Is there a complete gap above band 1 of a hexagonal lattice with plane group p3m1?

An atom in the infinite continuum has H = −∇² + V with

V = −0.8 [sin x − sin y − sin(x − y)] + 0.6 [cos(2x − y) + cos(x − 2y) + cos(x + y)].

The coordinates are the phases bᵢ·r of the cell's reciprocal basis, so ∇² = ∂x² + ∂x∂y + ∂y², with energies in units of ħ²b₁²/2m. Reciprocal vectors G = (h, j) have integer entries, and |G|² = h² + hj + j². Bound Δ = min E₂(k) − max E₁(k), over the whole Brillouin zone of the primitive cell.

Bounds are rounded outwards (lower ones down, upper ones up), and squared distances are rounded up. Percentages and bounds on Δ come from the printed numbers, unless marked “before rounding” or “by slope”.

Term by term V ≥ −(0.8×3 + 0.6×3) = −4.2, and subdividing the cell proves V ≥ v = −1.43. Treated as separate oscillators (uncertified), the wells give no gap above band 1, to the digits shown.

well at (in units of π) | per primitive cell | V | curvatures κ | quanta √(2κ) | lowest level
(0.39, 0.78) | 3 | −1.43 | 0.110, 2.21 | 0.469, 2.10 | −0.15

Symmetry and time reversal leave 1/12 of the zone, a triangle with corners Γ = (0, 0), M = (1/2, 0) and K = (1/3, 1/3), where |k|² ≤ 1/3. Plane waves up to a cutoff give upper bounds. On the rest H(k) ≥ d(G) = (|G| − |k|max)² − 1.43. If every d exceeds 0.3, subtracting Σ V|G⟩⟨G|V/(d − 0.3) over them (Schur) gives a lower matrix, whose levels below 0.3 are lower bounds at every k. Where a coarse search puts the edges, the two matrices give:

G² up to | waves | least d | E₁ at K | E₂ at M
3 | 13 | (√4 − 0.577)² − 1.43 ≈ 0.6 | [−2.349, −0.469] | [−1.150, 0.018]
4 | 19 | (√7 − 0.577)² − 1.43 ≈ 2.8 | [−0.519, −0.482] | [−0.063, −0.042]
13 | 55 | (√16 − 0.577)² − 1.43 ≈ 10.3 | [−0.499856, −0.499801] | [−0.051800, −0.051775]

With 55 waves, the symmetry points and corners show that Δ ≤ −0.051 + 0.5 = 0.449:

k | levels for V = 0 | E₁ | E₂
Γ | 0, 1 (×6) | [−0.569, −0.568] | [0.163, 0.164]
M | 1/4 (×2) | [−0.509, −0.508] | [−0.052, −0.051]
K | 1/3 (×3) | [−0.500, −0.499] | [−0.047, −0.046]

In between, use that H(k) − |k|² is affine in k. Cut the domain into six cells and freeze the lowest state of each centre. Its energy is at least E₁ and convex in k, so the corners prove E₁ ≤ −0.467:

corners | top Ritz value there
Γ, (1/4, 0), (1/6, 1/6) | −0.550, −0.535, −0.522
(1/6, 1/6), (1/3, 1/12), (1/4, 1/4) | −0.526, −0.512, −0.501
(1/4, 0), M, (1/6, 1/6) | −0.532, −0.467, −0.521
(1/4, 1/4), (1/3, 1/12), K | −0.506, −0.500, −0.477
(1/3, 1/12), (5/12, 1/6), K | −0.497, −0.501, −0.480
(1/3, 1/12), M, (5/12, 1/6) | −0.506, −0.501, −0.497

For E₂, cut the domain afresh, and in each cell add to the lower matrix a large multiple of the projector on the centre's lowest state. That has rank one, so the least eigenvalue μ is still at most E₂. For any point c, μ − |k − c|² is concave in k, so its least value at the corners bounds the whole cell. With rounded entries this gives E₂ ≥ −0.075:

corners | μ there | c | squared distance to c | least difference
Γ, (1/4, 0), (1/6, 1/6) | 0.149, 0.042, 0.019 | (1/6, 1/6) | 0.084, 0.021, 0 | 0.019
(1/6, 1/6), (1/3, 1/12), K | 0.012, −0.025, −0.072 | (0.33, 0.3) | 0.067, 0.047, 0.002 | −0.074
(1/4, 0), (1/3, 1/12), (1/6, 1/6) | 0.045, −0.031, 0.027 | (1/3, 1/12) | 0.021, 0, 0.021 | −0.031
(1/4, 0), M, (1/3, 1/12) | 0.029, −0.075, −0.024 | M | 0.063, 0, 0.021 | −0.075
(1/3, 1/12), (5/12, 1/6), K | −0.037, −0.051, −0.058 | (0.33, 0.25) | 0.028, 0.008, 0.008 | −0.066
(1/3, 1/12), M, (5/12, 1/6) | −0.034, −0.055, −0.052 | (0.46, 0.07) | 0.015, 0.004, 0.008 | −0.060

Conversely, E₁ ≥ −0.499856 at K and E₂ ≤ −0.051775 at M, so Δ ≤ 0.448081. The slack is the distance to that, as a share of its size. Now bisect the worst cell repeatedly, each half keeping its parent's bound if that is better. Here the corner values and distances aren't rounded. For comparison, the last column uses only that √(E + 1.43) has slope at most 1 in k, with at least as many cells.

cells | max E₁ ≤ | min E₂ ≥ | Δ ≥ | slack | time | Δ ≥, by slope
1 + 1 | −0.419 | −0.120 | 0.299 | 33% | 12 ms | −0.971
6 + 6 | −0.467 | −0.075 | 0.392 | 13% | 0.1 s | −0.223
24 + 24 | −0.4991 | −0.0525 | 0.4466 | 0.33% | 0.4 s | 0.174
100 + 100 | −0.499801 | −0.051800 | 0.448001 | 0.018% | 1.7 s | 0.328

So 0.448001 ≤ Δ ≤ 0.448081, and the gap is complete. Before rounding, the cutoff's uncertainty in the two levels behind the upper bound makes up nearly all of this interval. Discarding the cells whose bounds rule them out puts the maximum within 0.13 of K and the minimum within 0.037 of M, up to symmetry, so the gap is indirect.

The same proof at other depths gives:

V scaled by | max E₁ | min E₂ | Δ
0.25 | [0.146, 0.147] | [0.278, 0.279] | [0.131, 0.133]
0.5 | [−0.059, −0.058] | [0.218, 0.219] | [0.276, 0.278]
0.75 | [−0.276, −0.274] | [0.103, 0.104] | [0.377, 0.380]
1 | [−0.499856, −0.499801] | [−0.051800, −0.051775] | [0.448001, 0.448081]